Choosing moments to bound the energy of a C₁₁H₁₁ cation with one pentagon in the Pariser–Parr–Pople model

The neutral parent is C₁₁H₁₁, with the SMILES [CH2]C([CH2])=CC([CH2])=C1C=CC=C1. Its 11 carbons, numbered in that order, have one π orbital each, and the 11 bonds are 1–2–3, 4–5–6, 7–8–9–10–11, 2–4, 5–7 and 7–11. The Hamiltonian is H = −t Σ hᵢⱼ + U Σ nᵢ↑nᵢ↓ + Σ Vᵢⱼ(nᵢ − 1)(nⱼ − 1), where hᵢⱼ = Σσ (c†ᵢσ cⱼσ + h.c.) hops along a bond. Here t = 2.4 eV and U = 8 eV. The geometry is idealized as flat, with bonds of 1.4 Å, regular rings, radial bonds from the rings and 120° angles in the chains; 1–2–4–5, 2–4–5–7 and 4–5–7–8 are trans. The last sum has each pair of atoms once. At r Å apart, Vᵢⱼ is the screened form U/(2√(1 + 0.6117r²)) rounded to 0.01 eV, which at the shortest distances gives 2.70 eV at 1.40 Å, 1.97 eV at 2.265 Å and 1.87 eV at 2.42 Å.

E₀ is the lowest energy of this finite lattice model with 10 π electrons. Which of 10 families of constraints raise a lower bound on it most?

Bounds are rounded outwards (lower ones down, upper ones up). Unless stated otherwise, gaps and percentages come from the printed numbers.

The Hückel levels are −5.401, −4.401, −3.171, −1.483, −1.160, 0 (twice), 2.494, 3.883, 4.071 and 5.167 eV, so 10 free electrons close a shell below a gap of 1.160 eV, at a total of −31.23 eV. With the interaction, the best determinant found, with Sᶻ = 2, gives E₀ ≤ −19.357 eV, and a Lanczos vector of spin 1 over 213,444 determinants gives E₀ ≤ −20.782 eV. Their difference, 1.425 eV, serves as the correlation energy.

A ground state makes the matrix ⟨A†B⟩ positive semidefinite for A, B in any list of operators, and has ⟨A†(Σnᵢ − 10)⟩ = 0, so the least ⟨H⟩ under these conditions is a lower bound. The first list has 1, cᵢσ, nᵢ, nᵢ↑nᵢ↓, cᵢ↑cᵢ↓, the spins Sᵢ and their adjoints. Averaging over spin rotations leaves 407 unknown moments, and the bound is −30.171 eV. No state has the optimal moments found. They make atom 7 empty, single and double with probabilities p₀ = 0.0002, p₁ = 0.9998 and p₂ = 0.0000, for which Cauchy–Schwarz limits √(⟨h₅₇⟩² + ⟨h₇₈⟩² + ⟨h₇,₁₁⟩²) to √(8p₁)(√p₀ + √p₂) = 0.04, yet they have √(0.873² + 1.044² + 1.048²) = 1.72.

At atom 2 the equations of motion are
  [c₂↑, H] = −2.4c₁↑ − 2.4c₃↑ − 2.4c₄↑ + 8n₂↓c₂↑ + φc₂↑,
  [n₂↓c₂↑, H] = 8n₂↓c₂↑ + φn₂↓c₂↑ − 2.4(n₂↓c₁↑ − S⁻₂c₁↓ + c†₁↓c₂↑c₂↓) − 2.4(n₂↓c₃↑ − S⁻₂c₃↓ + c†₃↓c₂↑c₂↓) − 2.4(n₂↓c₄↑ − S⁻₂c₄↓ + c†₄↓c₂↑c₂↓),
where φ = 2.7(n₁ − 1) + 2.7(n₃ − 1) + 2.7(n₄ − 1) + 1.87(n₅ − 1) + … is the potential of the other atoms.
They suggest some of these 10 candidates, each taken together with adjoints, spin-rotated images and i ↔ j:
- Hubbard operators: nᵢ↓cᵢ↑ on the 11 atoms
- bond hops: c†ᵢσ cⱼσ′ on the 11 bonds
- spin-dressed electrons: Sᶻᵢcⱼ↑ + S⁻ᵢcⱼ↓ on the 11 bonds
- charge-dressed electrons: nᵢcⱼ↑ on the 11 bonds
- pair-dressed holes: c†ⱼ↓cᵢ↑cᵢ↓ on the 11 bonds
- spin-3/2 operators: S⁺ᵢcⱼ↓ on the 11 bonds
- distant spin dressings: Sᶻᵢcₖ↑ + S⁻ᵢcₖ↓ on the 14 pairs i, k two bonds apart
- distant charge dressings: nᵢcₖ↑ on the 14 pairs i, k two bonds apart
- three-site density matrices: ρ ⪰ 0 on the 14 connected triples
- stationarity conditions: ⟨[H, A†B]⟩ = 0, true of any eigenstate, for A and B of the form cᵢ↑ or nᵢ↓cᵢ↑

Each round tries every candidate left. The table gives the share of the remaining gap that it closes, and the best is kept. A row ends when its family is kept, and too large means over 3500 moments. Nothing tried in round 6 reaches 2%, so we stop there. Figures for sets whose bounds aren't printed use unrounded values.

candidate | round 1 | round 2 | round 3 | round 4 | round 5 | round 6
Hubbard operators | 59%
bond hops | 57% | 24% | 17% | 23%
spin-dressed electrons | 0% | 37% | 32%
charge-dressed electrons | 33% | 21% | 10% | 13% | 10% | too large
pair-dressed holes | 33% | 3% | 5% | 11% | 12%
spin-3/2 operators | 0% | 0% | 0.2% | 0% | 0% | 0%
distant spin dressings | 0% | 29% | 17% | 14% | too large | too large
distant charge dressings | 1% | 22% | 6% | 8% | too large | too large
three-site density matrices | 55% | 40%
stationarity conditions | 0% | 0% | 0% | 0% | <0.1% | 0.1%

round | added | moments | largest block | seconds for the kept set | E₀ ≥ | gap/correlation energy
1 | Hubbard operators | 572 | 22 | 0.2 | −24.618 | 269%
2 | three-site density matrices | 1524 | 22 | 2.8 | −23.073 | 161%
3 | spin-dressed electrons | 1972 | 44 | 4.5 | −22.345 | 110%
4 | bond hops | 2349 | 44 | 7.4 | −21.989 | 85%
5 | pair-dressed holes | 3125 | 66 | 13 | −21.840 | 74%

The spin-dressed electrons work together with the Hubbard operators: they raise the bound by under 0.001 eV in round 1, but by 1.432 eV in round 2. Once the Hubbard operators are in, the gain from bond hops falls from 5.380 eV to 0.902 eV. Leaving one family out of the final set multiplies its gap by 1.30 (Hubbard operators), 1.46 (three-site density matrices), 1.74 (spin-dressed electrons), 1.32 (bond hops) and 1.14 (pair-dressed holes).

Here are some uncertified moments of the optima found, beside the trial state's. Spin correlations are left out where the energy needn't fix them yet.

moment | round 1 | round 2 | round 5 | trial state
⟨n₁⟩ | 0.902 | 0.886 | 0.870 | 0.905
⟨n₂⟩ | 0.907 | 0.931 | 0.932 | 0.951
⟨n₃⟩ | 0.904 | 0.878 | 0.886 | 0.921
⟨n₄⟩ | 0.879 | 0.839 | 0.834 | 0.744
⟨n₅⟩ | 0.915 | 0.903 | 0.916 | 0.894
⟨n₁↑n₁↓⟩ | 0.030 | 0.048 | 0.049 | 0.056
⟨n₂↑n₂↓⟩ | 0.160 | 0.159 | 0.160 | 0.169
⟨n₃↑n₃↓⟩ | 0.032 | 0.051 | 0.054 | 0.061
⟨n₄↑n₄↓⟩ | 0.053 | 0.073 | 0.085 | 0.078
⟨n₅↑n₅↓⟩ | 0.151 | 0.150 | 0.148 | 0.151
⟨h₁₂⟩ | 1.160 | 1.093 | 1.096 | 1.078
⟨h₂₃⟩ | 1.171 | 1.109 | 1.087 | 1.068
⟨h₂₄⟩ | 0.956 | 1.033 | 1.000 | 1.007
⟨h₄₅⟩ | 1.043 | 1.054 | 1.052 | 1.040
⟨h₅₆⟩ | 1.270 | 1.183 | 1.166 | 1.192
⟨S₁·S₂⟩ | – | −0.262 | −0.206 | −0.214
⟨S₂·S₃⟩ | – | −0.256 | −0.205 | −0.212
⟨S₂·S₄⟩ | – | −0.181 | −0.147 | −0.141
⟨S₄·S₅⟩ | – | −0.200 | −0.164 | −0.130

The mean occupations per one-electron orbital, each rounded on its own, are:

level | round 1 | round 2 | round 5 | trial state
−5.401 | 1.968 | 1.981 | 1.953 | 1.946
−4.401 | 1.949 | 1.948 | 1.925 | 1.924
−3.171 | 1.894 | 1.921 | 1.880 | 1.878
−1.483 | 1.345 | 1.359 | 1.319 | 1.003
−1.160 | 1.219 | 1.192 | 1.265 | 1.724
0.000 | 0.764 | 0.714 | 0.711 | 0.632
2.494 | 0.057 | 0.046 | 0.076 | 0.079
3.883 | 0.017 | 0.062 | 0.077 | 0.085
4.071 | 0.019 | 0.034 | 0.046 | 0.057
5.167 | 0.002 | 0.029 | 0.037 | 0.039

With the multipliers checked in interval arithmetic, the families kept give −21.840 ≤ E₀ ≤ −20.782 eV. For the plain Hubbard model on the same graph, in units of t, here is the bracket with the first list and Hubbard operators, and the share of it that one more family closes.

model | Hubbard, U = 1t | Hubbard, U = 2t | Hubbard, U = 4t
E₀ ≤ | −10.658 | −8.938 | −6.878
E₀ ≥ | −11.035 | −9.966 | −8.489
bond hops | 8% | 6% | 5%
spin-dressed electrons | 70% | 55% | 49%
charge-dressed electrons | 17% | 9% | 10%
pair-dressed holes | 11% | 4% | 3%
spin-3/2 operators | 0% | 0% | 0%
distant spin dressings | 62% | 41% | 32%
distant charge dressings | 19% | 10% | 7%
three-site density matrices | 44% | 37% | 42%
stationarity conditions | 2% | 1% | 0.3%